Testing seven moments of three qubits

X, Y, Z are Pauli matrices. Does any state have these means?
  (a) ⟨X₂⟩ = −0.5, ⟨Z₃⟩ = 0.8, ⟨X₁X₃⟩ = 0, ⟨X₂Z₃⟩ = −0.3, ⟨Y₁Y₂⟩ = 0.8, ⟨Y₁Y₂Z₃⟩ = 0.5, ⟨Z₁Y₂Y₃⟩ = −0.4
  (b) ⟨X₂⟩ = 0.5, ⟨Z₃⟩ = 0.5, ⟨X₁X₃⟩ = 0.1, ⟨X₂Z₃⟩ = 0.5, ⟨Y₁Y₂⟩ = −0.1, ⟨Y₁Y₂Z₃⟩ = −0.1, ⟨Z₁Y₂Y₃⟩ = −0.8
  (c) ⟨X₂⟩ = 0.7, ⟨Z₃⟩ = −0.1, ⟨X₁X₃⟩ = 0.1, ⟨X₂Z₃⟩ = 0.1, ⟨Y₁Y₂⟩ = −0.5, ⟨Y₁Y₂Z₃⟩ = 0.1, ⟨Z₁Y₂Y₃⟩ = −0.3
  (d) ⟨X₂⟩ = −0.8, ⟨Z₃⟩ = −0.6, ⟨X₁X₃⟩ = −0.3, ⟨X₂Z₃⟩ = 0.4, ⟨Y₁Y₂⟩ = 0.6, ⟨Y₁Y₂Z₃⟩ = −0.1, ⟨Z₁Y₂Y₃⟩ = 0

(a) For A = x₁·X₁ + x₂·X₁X₂ + x₃·iZ₁Y₂ + x₄·X₁Z₃ + x₅·iY₃ with real x, every state has ⟨A†A⟩ = xᵀMx ≥ 0. Here Mᵢⱼ is the real part of ⟨Oᵢ†Oⱼ⟩, for the operators O in A:
  M₁₁ = 1; M₁₂ = ⟨X₂⟩; M₁₃ = ⟨Y₁Y₂⟩; M₁₄ = ⟨Z₃⟩; M₁₅ = 0
  M₂₂ = 1; M₂₃ = 0; M₂₄ = ⟨X₂Z₃⟩; M₂₅ = 0
  M₃₃ = 1; M₃₄ = ⟨Y₁Y₂Z₃⟩; M₃₅ = ⟨Z₁Y₂Y₃⟩
  M₄₄ = 1; M₄₅ = ⟨X₁X₃⟩
  M₅₅ = 1
With the given numbers, M = [[1, −0.5, 0.8, 0.8, 0], [−0.5, 1, 0, −0.3, 0], [0.8, 0, 1, 0.5, −0.4], [0.8, −0.3, 0.5, 1, 0], [0, 0, −0.4, 0, 1]]. No principal 2 × 2 minor is negative. Completing squares,
  10xᵀMx = (2/5)(−2x₃ + 5x₅)² + (1/10)(−5x₁ + 10x₂ − 3x₄)² + (1/30)(15x₁ + 16x₃ + 13x₄)² + (1/780)(−29x₃ + 52x₄)² − (63/52)x₃².

The squared forms are independent, so a negative coefficient makes xᵀMx negative for some x, and no state has these means. For example, A = 3X₁ + X₁X₂ − 2iZ₁Y₂ − X₁Z₃ − iY₃ demands 16 + 6⟨X₂⟩ − 12⟨Y₁Y₂⟩ − 6⟨Z₃⟩ − 2⟨X₂Z₃⟩ + 4⟨Y₁Y₂Z₃⟩ + 4⟨Z₁Y₂Y₃⟩ + 2⟨X₁X₃⟩ ≥ 0, but 16 + 6·(−0.5) − 12·0.8 − 6·0.8 − 2·(−0.3) + 4·0.5 + 4·(−0.4) = −0.4.

(b) With the given numbers, M = [[1, 0.5, −0.1, 0.5, 0], [0.5, 1, 0, 0.5, 0], [−0.1, 0, 1, −0.1, −0.8], [0.5, 0.5, −0.1, 1, 0.1], [0, 0, −0.8, 0.1, 1]]. Completing squares,
  10xᵀMx = (5/2)(x₁ + 2x₂ + x₄)² + (1/10)(−8x₃ + x₄ + 10x₅)² + (1/30)(15x₁ − 2x₃ + 5x₄)² + (1/195)(26x₃ + x₄)² + (853/130)x₄².

No square has a negative coefficient, which proves nothing by itself. But the means are those of 3|↑↑↑⟩ + |↑↓↑⟩ + 2|↑↓↓⟩ + 2|↓↑↑⟩ + |↓↓↑⟩ − |↓↓↓⟩ (with Z = 1 on ↑), of squared norm 20.

(c) With the given numbers, M = [[1, 0.7, −0.5, −0.1, 0], [0.7, 1, 0, 0.1, 0], [−0.5, 0, 1, 0.1, −0.3], [−0.1, 0.1, 0.1, 1, 0.1], [0, 0, −0.3, 0.1, 1]]. Completing squares,
  10xᵀMx = (1/10)(7x₁ + 10x₂ + x₄)² + (1/10)(−3x₃ + x₄ + 10x₅)² + (1/510)(51x₁ − 50x₃ − 17x₄)² + (1/8310)(−11x₃ + 277x₄)² + (19700/4709)x₃².

The means pass, and are those of 2|↑↑↑⟩ − 3|↑↑↓⟩ + 2|↑↓↑⟩ − |↑↓↓⟩ − |↓↑↑⟩ − |↓↓↓⟩, of squared norm 20.

(d) With the given numbers, M = [[1, −0.8, 0.6, −0.6, 0], [−0.8, 1, 0, 0.4, 0], [0.6, 0, 1, −0.1, 0], [−0.6, 0.4, −0.1, 1, −0.3], [0, 0, 0, −0.3, 1]]. Completing squares,
  10xᵀMx = (1/10)(−3x₄ + 10x₅)² + (2/5)(−4x₁ + 5x₂ + 2x₄)² + (2/45)(9x₁ + 15x₃ − 7x₄)² + (1/43110)(330x₃ + 479x₄)² − (1210/479)x₃².

No state has these means: A = 3X₁ + 2X₁X₂ − 2iZ₁Y₂ + X₁Z₃ demands 18 + 12⟨X₂⟩ − 12⟨Y₁Y₂⟩ + 6⟨Z₃⟩ + 4⟨X₂Z₃⟩ − 4⟨Y₁Y₂Z₃⟩ ≥ 0, but 18 + 12·(−0.8) − 12·0.6 + 6·(−0.6) + 4·0.4 − 4·(−0.1) = −0.4.